Quantum bond vibrations in a C₁₄H₈⁺ skeleton with two four-membered rings, one six-membered ring and one seven-membered ring

In a Su–Schrieffer–Heeger model without Coulomb terms, 13 π electrons in all, each of spin ½, move on 14 carbon atoms, bonded along 1–2–3–4–5–6–1, 2–9–8–7–4, 3–6, 7–14–13–12–11–10–8. The one-electron matrix h has −t on each of the 17 bonds, and each t is the coordinate of its own untruncated oscillator, with the potential (t − 1)²/κ and the quantum ω. In units of an unstrained bond's hopping, κ = 0.5 and ω = 0.1. Enclose the ground energy E, counted from the free oscillators' zero-point energy.

Bounds are rounded outwards (lower ones down, upper ones up), and both terms of a bond's energy are rounded so as to lower it. The tables' gaps come from the printed numbers.

At t = 1, det(x + h) = x¹⁴ − 17x¹² + 106x¹⁰ − 306x⁸ − 2x⁷ + 417x⁶ + 16x⁵ − 237x⁴ − 26x³ + 39x² + 4x − 1. The occupied Hückel levels are −2.626, −2.045, −1.560, −1.442, −1.119, −0.444, −0.125, the last singly, which give −18.597. A Lewis structure that doubles 1–6, 2–3, 4–5, 7–14, 8–9, 10–11, at t = 1.5, gives E ≤ −6·2.5 = −15.

At any geometry the electrons' energy is at least −tr|X| − μ, with X = h − μ, and tr|X| ≤ tr(A + XA⁻¹X)/2 for every matrix A > 0. That is quadratic in the t's, so H lies above a set of softened harmonic oscillators. For μ = 0 and a diagonal A, each atom adds −A/2. A bond gains −ct², with c the mean of 1/A on its two atoms, and its ground energy is −c/(1 − κc) + (ω/2)(√(1 − κc) − 1).
A = 2.1, as in McClelland's bound, gives E ≥ −14·1.05 − 17(0.625 + 0.0064) = −25.4338. Better, take A = 1.9 on the eight atoms with two bonds and 2.3 on the six atoms with three bonds:
four bonds of type 2–2: c = 10/19, 1 − κc = 14/19, energy −0.7143 − 0.0071
eight bonds of type 2–3: c = 210/437, 1 − κc = 332/437, energy −0.6326 − 0.0065
five bonds of type 3–3: c = 10/23, 1 − κc = 18/23, energy −0.5556 − 0.0058
So E ≥ −(8·1.9 + 6·2.3)/2 − 4·0.7214 − 8·0.6391 − 5·0.5614 = −25.3054.

From above, relaxing the bonds to t = 1 + κp, with p the bond order, moves the levels to −3.28, −2.62, −1.99, −1.85, −1.44, −0.78, −0.18, at an elastic cost of 2.768. From the unrounded levels, that determinant gives E ≤ −21.342, and mixing in states with one phonon and one electron–hole pair gives E ≤ −21.394 (20 ms). The tables give upper minus lower bound relative to the upper bound's gain over Hückel, here 2.797. The choice A = |X|, with μ at the Fermi level, makes the inequality exact at one geometry, but here μ lies on the half-filled level, so |X| is singular. The first two rows are worked above, and the last bound is a separate certificate with a full matrix A.
A | E ≥ | gap
a number | −25.4338 | 144%
by number of bonds | −25.3054 | 140%
optimized (20 ms) | −21.703 | 11%

The optimized A leaves frequencies of 0.41 to 0.89 times ω. Against the determinant it loses 0.361, 32% of that in the potential's minimum and 68% in zero-point energy, while the phonon admixture gains 0.052. Uncertified:
bonds | relaxed t | mean t in the lower bound
1–2 | 1.19 | 1.19
1–6 | 1.37 | 1.36
2–3 | 1.30 | 1.29
2–9 | 1.29 | 1.29
3–4 | 1.34 | 1.32
3–6 | 1.01 | 1.02
4–5 | 1.22 | 1.22
4–7 | 1.21 | 1.21
5–6 | 1.32 | 1.31
7–8 | 1.24 | 1.24
7–14, 13–14 | 1.31 | 1.31
8–9 | 1.29 | 1.28
8–10 | 1.27 | 1.27
10–11 | 1.35 | 1.34
11–12 | 1.30 | 1.30
12–13 | 1.33 | 1.32

one change | range of relaxed t | E ≥, optimized A | E ≤ | gap
ω = 0.03 | as above | −21.515 | −21.358 | 5.7%
ω = 0.3 | as above | −22.143 | −21.479 | 23%
ω = 0.5 | as above | −22.531 | −21.549 | 33%
ω = 1 | as above | −23.401 | −21.684 | 56%
κ = 0.1 | 1.01 to 1.07 | −19.260 | −19.155 | 19%
κ = 0.2 | 1.01 to 1.15 | −19.879 | −19.714 | 15%
κ = 0.3 | 1.01 to 1.22 | −20.490 | −20.273 | 13%
κ = 1.2 | 0.90 to 1.89 | −25.945 | −25.340 | 9.0%
κ = 1.5 | 0.83 to 2.11 | −27.786 | −27.044 | 8.8%